Anharmonic zero-point energy of FBaBr

In dimensionless normal coordinates q ∈ ℝ³, without rotational and Coriolis terms, model FBaBr by H = Σωᵢ(pᵢ² + qᵢ²)/2 + V₃ + V₄ + 0.15Σqᵢ⁶, with pᵢ = −i∂ᵢ. In cm⁻¹, ω₁ = 452 (Ba–F stretch), ω₂ = 178 (Ba–Br stretch) and ω₃ = 68 (bend), and

V₃ = −21q₁³ − 10q₁q₂q₃ + 30q₁q₃² − 5.9q₂³ − 2.3q₂²q₃,
V₄ = 1.3q₁⁴ + 0.37q₁²q₂² − 4.2q₁²q₃² + 0.17q₂⁴ − 0.71q₂²q₃² + 2.3q₂q₃³ − 1.5q₃⁴.

These are the leading terms, rounded, of a fit to B3LYP/def2-TZVPP gradients, and the sextic wall is added by hand. Bound the lowest eigenvalue E. All claims are about this model, not about experiment.

Bounds, including any figure marked "at least", are rounded outwards (lower ones down, upper ones up), and the threshold for t is rounded up. Widths and percentages come from the printed numbers.

The wall is needed. Without it, the potential along q = t(0, 0, 1) is 34t² − 1.5t⁴, negative beyond t = 4.77, so a wave packet moved out there has arbitrarily low energy.

The harmonic ground state has energy 349, plus ¾(1.3 + 0.17 − 1.5) + ¼(0.37 − 4.2 − 0.71) = −1.1575 from V₄ and 0.84375 from the wall. So E ≤ 348.68625. At second order, V₃'s mean slopes lower this by 16.5²/904 + 8.85²/356 + 1.15²/136 = 0.531, and its three-quantum states by 0.696 (0.383 from q₁q₃²). The result, 347.459, is no bound.

For polynomials Wᵢ(q), ‖(∂ᵢ + Wᵢ)ψ‖² ≥ 0 says that pᵢ² ≥ ∂ᵢWᵢ − Wᵢ². So E ≥ L if the potential plus Σωᵢ(∂ᵢWᵢ − Wᵢ²)/2 − L is a sum of squares. A semidefinite program finds W and a Gram matrix of size 20, which are then made exact and checked. The slack is the distance from L to the best upper bound, 347.276, relative to the 1.41 by which the harmonic state lies above that.

terms in Wᵢ | coefficients | L | slack | time
linear | 12 | 248.0 | 7040% | 100 ms
linear, and qᵢ², qᵢ³ | 18 | 279.8 | 4790% | 100 ms
any quadratic (without qᵢ³) | 30 | 328.7 | 1320% | 100 ms
cubic in qᵢ and one other mode | 48 | 344.1 | 225% | 100 ms
any cubic | 60 | 346.83 | 32% | 200 ms

Ritz's method gives E ≤ 348.06 with up to 2 quanta (10 states), 347.298 with up to 4 quanta (35 states), 347.279 with up to 6 quanta (84 states) and 347.276 with up to 14 quanta (680 states).

The last certificate's largest terms are

W₁ ≈ q₁ + 0.057q₃² − 0.046q₁² − 0.041 − 0.022q₂q₃
W₂ ≈ 1.001q₂ − 0.034 − 0.033q₂² + 0.017q₃³ − 0.011q₃
W₃ ≈ 0.945q₃ + 0.071q₁q₃ − 0.029q₃³ − 0.023q₁²q₃ + 0.023q₂

To first order, 30q₁q₃² calls for 2·30/588 = 0.10 as the coefficient of q₁q₃ in W₃; the optimum has 0.071. The dual program is a relaxation: it minimizes the energy over moments of q that obey just these inequalities. The next table gives the fall in L when one Wᵢ alone is kept linear, and uncertified moments for linear W / cubic W / the best Ritz state.

mode | loss | ⟨q⟩ | ⟨q²⟩ | ⟨q⁴⟩
1 (452) | 58 | −0.130 / 0.031 / 0.031 | 0.681 / 0.505 / 0.504 | 3.87 / 0.77 / 0.76
2 (178) | 5.2 | 0.040 / 0.049 / 0.048 | 0.846 / 0.503 / 0.501 | 3.77 / 0.76 / 0.75
3 (68) | 5.5 | 0.021 / 0.018 / 0.017 | 2.310 / 0.571 / 0.559 | 39.93 / 1.04 / 0.97

Of the first row's slack, the second row (one-mode terms) removes 32%, and the fourth (those and pairs of modes) 97%. For this model of FBaBr, 346.83 ≤ E ≤ 347.276, a width of 0.13% of E. The harmonic value 349 is too high by at least 1.7, and the second-order one is too high by at least 0.18. With the wall raised from 0.15, the same methods give [348.0, 349.1] (width 1.1) at 0.45 and [351.5, 354.3] (width 2.8) at 1.5.

Gaps and ratios use the printed bounds unless stated. Intermediate decimals and uncertified values are each rounded from full precision. The final lower bound is the row 'any cubic', and needs its whole certificate, not just the terms printed.